The anatomy of a DQG certificate for triplet difluorocarbene (CF₂) with F1–C–F2 at 180°, (14e, 10o)

The model geometry, chosen for the triplet, is C2v, with these bond lengths in Å: each C–F 1.31. Angle: F1–C–F2 120°. From there the angle F1–C–F2 is set to 180°. H is the Coulomb Hamiltonian of 14 electrons in the 10 natural orbitals of a ³B₁ CASSCF/cc-pVDZ solution, with 5 inner orbitals (3 a₁, 2 b₂) kept full. This finite model is defined by its integrals in double precision, and its lower bounds say nothing about the continuum.

Orbitals (C2v labels; main atomic weights):
1 (b₁): π(C–F); F 2p 87%, C 2p 13%
2 (a₂): nonbonding π; F 2p 100%
3 (a₁): π(C–F); F 2p 79%, C 2s 10%
4 (b₂): nonbonding; F 2p 91%
5 (a₁): σ(C–F); F 2p 67%, C 2s 23%
6 (b₂): σ(C–F); F 2p 79%, C 2p 20%
7 (b₁): π*(C–F); C 2p 87%, F 2p 13%
8 (a₁): σ*(C–F); C 2s 48%, C 2p 26%
9 (a₁): π*(C–F); C 2p 53%, F 2p 25%
10 (b₂): σ*(C–F); C 2p 56%, F 2p 20%, non-valence 13%

The determinant Φ with occupations |2222221100⟩ and unpaired spins up lies at −236.4771 hartree. E is H's lowest triplet eigenvalue, in millihartree (mEh) from there, and −E will be called the correlation energy. Which spin and symmetry blocks of the D, Q and G conditions carry the lower bound, and which squares hold its slack?

Energy bounds are rounded outwards (lower ones down, upper ones up). The gaps and percentages that follow come from the printed numbers, except the channels' shares in Φ and Ψ, which are rounded to add up to 100%.

⟨H⟩ is linear in the one- and two-electron density matrices (the moments), so its minimum under conditions that every state obeys is a lower bound, here certified in interval arithmetic. The minimizing moments are called the optimum. With annihilators a, occupations n = a†a and their total N, ⟨B†B⟩ ≥ 0 for any linear combination B of monomials aa (D), a†a† (Q) or a†a (G). For aaa (T1) or a†aa (T2), the three-electron terms cancel in ⟨B†B + BB†⟩ ≥ 0. T2′ is ⟨B†B + CC†⟩ ≥ 0, where C is of type a†aa and B adds single annihilators to it. The moments are averaged over the triplet (Φ's and Ψ's below, too), and obey the sum rules ⟨S²⟩ = 2 and ⟨X(N − 14)⟩ = 0 for X = 1 or a†a. So the 14 electrons form 27 singlet and 64 triplet pairs, and the 6 holes 5 and 10. The singlet operators are P(p,q) = (a_p↑a_q↓ + a_q↑a_p↓)/√2, P(p,p) = a_p↑a_p↓ and C(p,q) = (a†_p↑a_q↑ + a†_p↓a_q↓)/√2, and the triplets are represented by R(p,q) = a_p↑a_q↑ and M(p,q) = a†_p↑a_q↓. Each condition thus splits into a singlet and a triplet channel, which are matrices with a row for each operator.

Full CI (1,748 ³B₁ functions) gives a state Ψ with the leading weights |2222221100⟩ 0.950, |2222111111⟩ 0.0061, |2222021120⟩ 0.0055, |2222201120⟩ 0.0036, |2212221110⟩ 0.0027, |2221211210⟩ 0.0024 and occupations 1.995, 1.994, 1.991, 1.990, 1.971, 1.967, 1.010, 1.005, 0.052, 0.025. Ψ proves E ≤ −92.371 and is numerically exact, so a lower bound's gap to that is its own slack. DQG gives E ≥ −113.4 in 0.9 s, a gap of 21.029 mEh, or 23% of the correlation energy.

The multipliers found write H − L = Σ w B†B, with L the bound and w ≥ 0 in mEh, up to the sum rules and the spin average. So in Φ the squares add up to −L = 113.4 mEh. These are the largest, with the leading terms of each normalized B (all such details are uncertified).
block | terms of B that annihilate Φ | its other terms | w | ⟨B†B⟩ in Φ | product
G singlet A₁ | 0.56 C(6,10) − 0.47 C(5,9) + 0.35 C(3,8) + … | −0.21 C(7,7) − 0.13 C(8,8) − 0.10 C(9,5) + 0.09 C(10,6) − 0.08 C(7,1) + … | 1379 | 0.028 | 38.6
G singlet B₂ | 0.42 C(6,9) + 0.30 C(9,10) + 0.28 C(8,10) + … | 0.08 C(10,8) + 0.08 C(9,6) − 0.06 C(7,2) − 0.06 C(8,4) + 0.04 C(8,6) + … | 2058 | 0.016 | 32.9
G triplet A₁ | 0.58 M(5,9) − 0.58 M(6,10) − 0.37 M(10,10) + … | −0.08 M(7,7) − 0.07 M(9,5) + 0.07 M(8,8) + 0.06 M(10,6) + 0.04 M(9,8) + … | 525 | 0.013 | 6.83
G triplet B₂ | 0.56 M(5,10) − 0.48 M(9,10) − 0.46 M(6,9) + … | 0.06 M(9,6) − 0.05 M(10,5) + 0.05 M(8,6) + 0.02 M(10,3) + 0.01 M(10,8) + … | 513 | 0.0081 | 4.16
That is 73% of the sum.

In Ψ they add up to the gap, and the bound would be exact if every B annihilated Ψ. These are the largest there.
block | terms of B that annihilate Φ | its other terms | w | ⟨B†B⟩ in Ψ | product
G singlet B₂ | 0.42 C(6,9) + 0.30 C(9,10) + 0.28 C(8,10) + … | 0.08 C(10,8) + 0.08 C(9,6) − 0.06 C(7,2) − 0.06 C(8,4) + 0.04 C(8,6) + … | 2058 | 0.00083 | 1.71
G singlet B₁ | 0.44 C(7,9) + 0.43 C(5,7) − 0.35 C(2,6) + … | 0.09 C(9,7) + 0.07 C(7,5) + 0.01 C(8,1) + … | 278 | 0.0057 | 1.58
G triplet A₁ | 0.61 M(10,10) + 0.39 M(5,9) − 0.39 M(4,6) + … | −0.05 M(7,7) − 0.04 M(9,5) + 0.04 M(8,8) − 0.02 M(9,8) − 0.01 M(8,3) + … | 432 | 0.0033 | 1.43
G triplet A₁ | 0.58 M(5,9) − 0.58 M(6,10) − 0.37 M(10,10) + … | −0.08 M(7,7) − 0.07 M(9,5) + 0.07 M(8,8) + 0.06 M(10,6) + 0.04 M(9,8) + … | 525 | 0.0027 | 1.42
That is 29% of the sum.

Each channel's share of those two sums, over all its squares before rounding, and the bound without it:
channel | rows | in Φ | in Ψ | E ≥ without it | factor on the gap
D singlet | 55 | 2% | 4% | −120.6 | ×1.34
D triplet | 45 | < 1% | < 1% | −113.4 | ×1.00
Q singlet | 55 | 13% | 16% | −144.5 | ×2.48
Q triplet | 45 | 3% | 12% | −132.7 | ×1.92
G singlet | 100 | 68% | 40% | −481 | ×18.5
G triplet | 100 | 14% | 28% | −123.2 | ×1.47

Without the G singlet, the optimum violates G, for example on orbitals 2 [nonbonding π], 7 [π*(C–F)] and 8, 10 [σ*(C–F)]. Take B₁ = a†₇↑a₂↑ and B₂ = a†₈↑a₁₀↑.
rounded mean of | Ψ | optimum
B₁†B₁ = n₂↑(1−n₇↑) = n₂↑ − n₂↑n₇↑ | 0.495 | 0.592
B₂†B₂ = (1−n₈↑)n₁₀↑ = n₁₀↑ − n₈↑n₁₀↑ | 0.007 | 0.009
B₁†B₂ = a†₂↑a₇↑a†₈↑a₁₀↑ = a†₂↑a†₈↑a₁₀↑a₇↑ | 0.004 | 0.203
In the last column the cross term's size exceeds the Cauchy–Schwarz limit √(0.592×0.009) = 0.073. For B = B₁ − 2B₂, ⟨B†B⟩ = 0.592 + 4×0.009 − 4×0.203 = −0.184, against 0.507 in Ψ.

Without the Q singlet, the optimum violates Q, for example on orbitals 6 [σ(C–F)] and 7 [π*(C–F)]. Take B₁ = a†₇↑a†₇↓ and B₂ = a†₆↑a†₆↓.
rounded mean of | Ψ | optimum
B₁†B₁ = (1−n₇↑)(1−n₇↓) = 1 − n₇↑ − n₇↓ + n₇↑n₇↓ | 0.000 | 0.016
B₂†B₂ = (1−n₆↑)(1−n₆↓) = 1 − n₆↑ − n₆↓ + n₆↑n₆↓ | 0.006 | 0.004
B₁†B₂ = a₇↓a₇↑a†₆↑a†₆↓ = a†₆↑a†₆↓a₇↓a₇↑ | 0.000 | −0.057
In the last column the cross term's size exceeds the Cauchy–Schwarz limit √(0.016×0.004) = 0.008. For B = B₁ + B₂, ⟨B†B⟩ = 0.016 + 0.004 − 2×0.057 = −0.094, against 0.006 in Ψ.

Without the Q triplet, the optimum violates Q, for example on orbitals 5 [σ(C–F)] and 9 [π*(C–F)]. For B = a†₅↑a†₉↑, B†B = (1−n₅↑)(1−n₉↑) = 1 − n₅↑ − n₉↑ + n₅↑n₉↑ has the mean 0.003 in Ψ, but −0.010 in that optimum.

Without the G triplet, the optimum violates G, for example on orbital 10 [σ*(C–F)]. For B = a†₁₀↑a₁₀↓, B†B = (1−n₁₀↑)n₁₀↓ = n₁₀↓ − n₁₀↑n₁₀↓ has the mean 0.009 in Ψ, but −0.004 in that optimum.

Without the D singlet, the optimum violates D, for example on orbitals 7, 9 [π*(C–F)]. Take B₁ = a₇↓a₇↑ and B₂ = a₉↓a₉↑.
rounded mean of | Ψ | optimum
B₁†B₁ = n₇↑n₇↓ | 0.010 | −0.008
B₂†B₂ = n₉↑n₉↓ | 0.012 | −0.023
B₁†B₂ = a†₇↑a†₇↓a₉↓a₉↑ | 0.000 | −0.082
The last column's −0.023 for B₂ is already impossible, and the cross term makes it worse. For B = B₁ + B₂, ⟨B†B⟩ = −0.008 − 0.023 − 2×0.082 = −0.195, against 0.022 in Ψ.

Dropping a single symmetry block of G gives these lower bounds, and factors on the gap.
symmetry | rows | singlet | triplet
A₁ | 30 | −292.1 (×9.50) | −120.7 (×1.35)
A₂ | 20 | −115.4 (×1.10) | −114.5 (×1.05)
B₁ | 22 | −117.2 (×1.18) | −113.9 (×1.02)
B₂ | 28 | −386 (×14.0) | −116.8 (×1.16)

Adding three-index channels to DQG, one at a time:
added | rows | E ≥ | gap closed | seconds
T1 doublet | 330 | −108.33 | 24% | 1.7
T1 quartet | 120 | −111.77 | 7.8% | 1.0
T2′ doublet | 1010 | −93.748 | 93% | 12
T2′ quartet | 450 | −107.53 | 28% | 2.2
all four | 1910 | −93.712 | 94% | 16